A lower bound from overlapping impurity models for a C₁₈H₁₂ cation with one pentagon, two hexagons and one heptagon in the Hubbard model

The neutral parent is C₁₈H₁₂, with the SMILES C1=CC2=C3C=CC=CC3=CC3=CC=CC=C3C2=C1. Its 18 carbons, numbered in that order, have one π orbital each, and the 21 bonds are 1–2–…–18, 1–18, 3–17, 4–9 and 11–16. The Hamiltonian is H = −t Σ hᵢⱼ + U Σ nᵢ↑nᵢ↓, where hᵢⱼ = Σσ (c†ᵢσ cⱼσ + h.c.) hops along a bond. Here t = 1 and U = 2, so energies are in units of t.

We bound E₀, the lowest energy of this finite lattice model with 17 π electrons, by writing H as small impurity models plus free electrons.

Bounds are rounded outwards (lower ones down, upper ones up). Gaps and their percentages come from the printed numbers.

The Hückel levels are −2.502, −2.078, −1.969, −1.414, −1.232, −1.151, −1, −0.565, −0.502, 0.152, 0.790, 1, 1.079, 1.414, 1.651, 1.694, 2.304 and 2.328, so 17 free electrons leave an open shell, with one in the orbital at −0.502. The best determinant found gives −16.429 and a matrix-product state of bond dimension 320 gives E₀ ≤ −17.498. The difference, 1.069, serves as the correlation energy.

Let P be the spin-summed density matrix of free electrons at a temperature τ. For τ = 0.5, the best of seven tried for single atoms, the chemical potential is −0.19 and the occupations, each rounded from its full value, are 1.98, 1.96, 1.94, 1.84, 1.78, 1.74, 1.67, 1.36, 1.30, 0.67, 0.25, 0.17, 0.15, 0.08, 0.05 (×2) and 0.01 (×2). In P, atom i is tied to just one other orbital, its bath fᵢ ∝ Σ Pᵢⱼcⱼ over j ≠ i. Since 2n↑n↓ = (n − 1)² + (n − 1), we take from H, for each atom, the two-orbital piece (nᵢ − 1)² − vΣσ(c†ᵢσfᵢσ + h.c.) + a(nᵢ − 1) + b(Σσ f†ᵢσfᵢσ − 1), with fᵢ normalized. What remains has no interaction, and the lowest energies of all the parts add up to a lower bound, although the fᵢ overlap. A piece's lowest energy is taken over all electron numbers. Below, fᵢ is row i of 100P, rounded and without its smallest entries, for the first of the equivalent atoms; v, a and b are tuned; and the slack is the piece's mean in the symmetry-averaged trial state less its bound.

atoms | fᵢ ∝ | v | a | b | energy ≥ | slack
1 | 56c₂ + 56c₁₈ − 8c₄ − 8c₁₆ − 4c₃ − 4c₁₇ + 3c₁₀ | 0.56 | 0.45 | 0.39 | −0.7272 | 0.077
2, 18 | 56c₁ + 50c₃ − 7c₅ − 7c₁₆ − 6c₉ − 6c₁₇ + 3c₄ + 3c₇ − 3c₁₈ | 0.38 | 0.46 | 0.27 | −0.4204 | 0.096
3, 17 | 50c₂ + 45c₄ + 44c₁₇ − 7c₁₀ − 6c₆ − 6c₁₅ − 6c₁₈ − 5c₁₁ − 4c₁ − 4c₈ + 4c₁₆ | 0.54 | 0.53 | 0.44 | −0.6916 | 0.093
4, 16 | 52c₅ + 46c₉ + 45c₃ − 15c₇ − 8c₁ − 7c₁₁ − 7c₁₈ − 5c₁₆ + 4c₁₀ + 4c₁₇ + 3c₂ | 0.51 | 0.39 | 0.25 | −0.6394 | 0.071
5, 15 | 58c₆ + 52c₄ − 16c₈ − 7c₂ − 6c₁₇ − 5c₁₀ + 3c₇ | 0.45 | 0.46 | 0.29 | −0.5345 | 0.066
6, 14 | 58c₅ + 56c₇ − 14c₉ − 6c₃ + 3c₈ + 3c₁₁ | 0.48 | 0.49 | 0.38 | −0.5896 | 0.060
7, 13 | 58c₈ + 56c₆ − 15c₄ − 7c₁₀ + 3c₂ + 3c₅ | 0.49 | 0.51 | 0.38 | −0.6031 | 0.057
8, 12 | 58c₇ + 51c₉ − 16c₅ − 7c₁₁ − 4c₃ + 4c₁₀ + 3c₆ | 0.47 | 0.44 | 0.24 | −0.5716 | 0.069
9, 11 | 51c₈ + 51c₁₀ + 46c₄ − 14c₆ − 7c₁₂ − 7c₁₆ − 6c₂ − 5c₁₇ + 3c₁₁ + 3c₁₄ | 0.55 | 0.45 | 0.3 | −0.7122 | 0.065
10 | 51c₉ + 51c₁₁ − 7c₃ − 7c₇ − 7c₁₃ − 7c₁₇ − 5c₅ − 5c₁₅ + 4c₄ + 4c₈ + 4c₁₂ + 4c₁₆ + 3c₁ | 0.39 | 0.59 | 0.26 | −0.4445 | 0.085

The 18 pieces add up to at least −10.6965. H's one-body matrix less theirs has eigenvalues e = −2.2504, −1.7924, −1.7604, −1.2773, −1.0511, −0.9454, −0.8347, −0.6381, −0.6372, −0.6339, −0.6334, −0.6289, −0.6125, −0.4673, −0.3839, −0.3294, 0.2662 and 0.3599, and the remainder is Σ e(n − 1) over those orbitals, plus (U/2)(17 − 18) = −1. With 17 electrons Σ e(n − 1) is at least −7.487, so E₀ ≥ −1 − 7.487 − 10.6965 = −19.1835. The 18 pieces' slacks add up to 1.316, which is 78% of the 1.6855 between this and the upper bound.

With P unrounded, τ sets how far the baths reach. A piece can also be a bond with its baths (orthogonalized to it and each other), any one-body terms and tuned shares of U. Each bound is found and verified in about 0.2 s for atoms and 1.0 s for bonds, and gaps are shares of the correlation energy.

τ | neighbours' share of Σ Pᵢⱼ², i ≠ j | E₀ ≥ from 18 atoms | gap | E₀ ≥ from 21 bonds | gap
0.1 | 87% | −19.555 | 192% | −18.620 | 105%
0.2 | 89% | −19.448 | 182% | −18.538 | 97%
0.3 | 91% | −19.342 | 172% | −18.443 | 88%
0.5 | 95% | −19.185 | 158% | −18.332 | 78%
0.7 | 98% | −19.237 | 163% | −18.341 | 79%
1 | 99% | −19.414 | 179% | −18.421 | 86%
2 | 99.9% | −19.733 | 209% | −18.555 | 99%

Without baths, the bounds and gaps are −24.315 (638%) for atoms, −22.579 (475%) for bonds, −20.374 (269%) for triples and −19.074 (147%) for connected sets of four. At best, −18.332 ≤ E₀ ≤ −17.498. At other U, the best of those temperatures give:

U | best determinant | E₀ ≤ | τ | E₀ ≥ from atoms | gap | τ | E₀ ≥ from bonds | gap
1 | −20.354 | −20.622 | 0.3 | −21.384 | 284% | 0.3 | −21.017 | 147%
4 | −10.476 | −12.921 | 1 | −16.132 | 131% | 1 | −14.378 | 60%
8 | −6.177 | −8.437 | 2 | −12.750 | 191% | 2 | −10.584 | 95%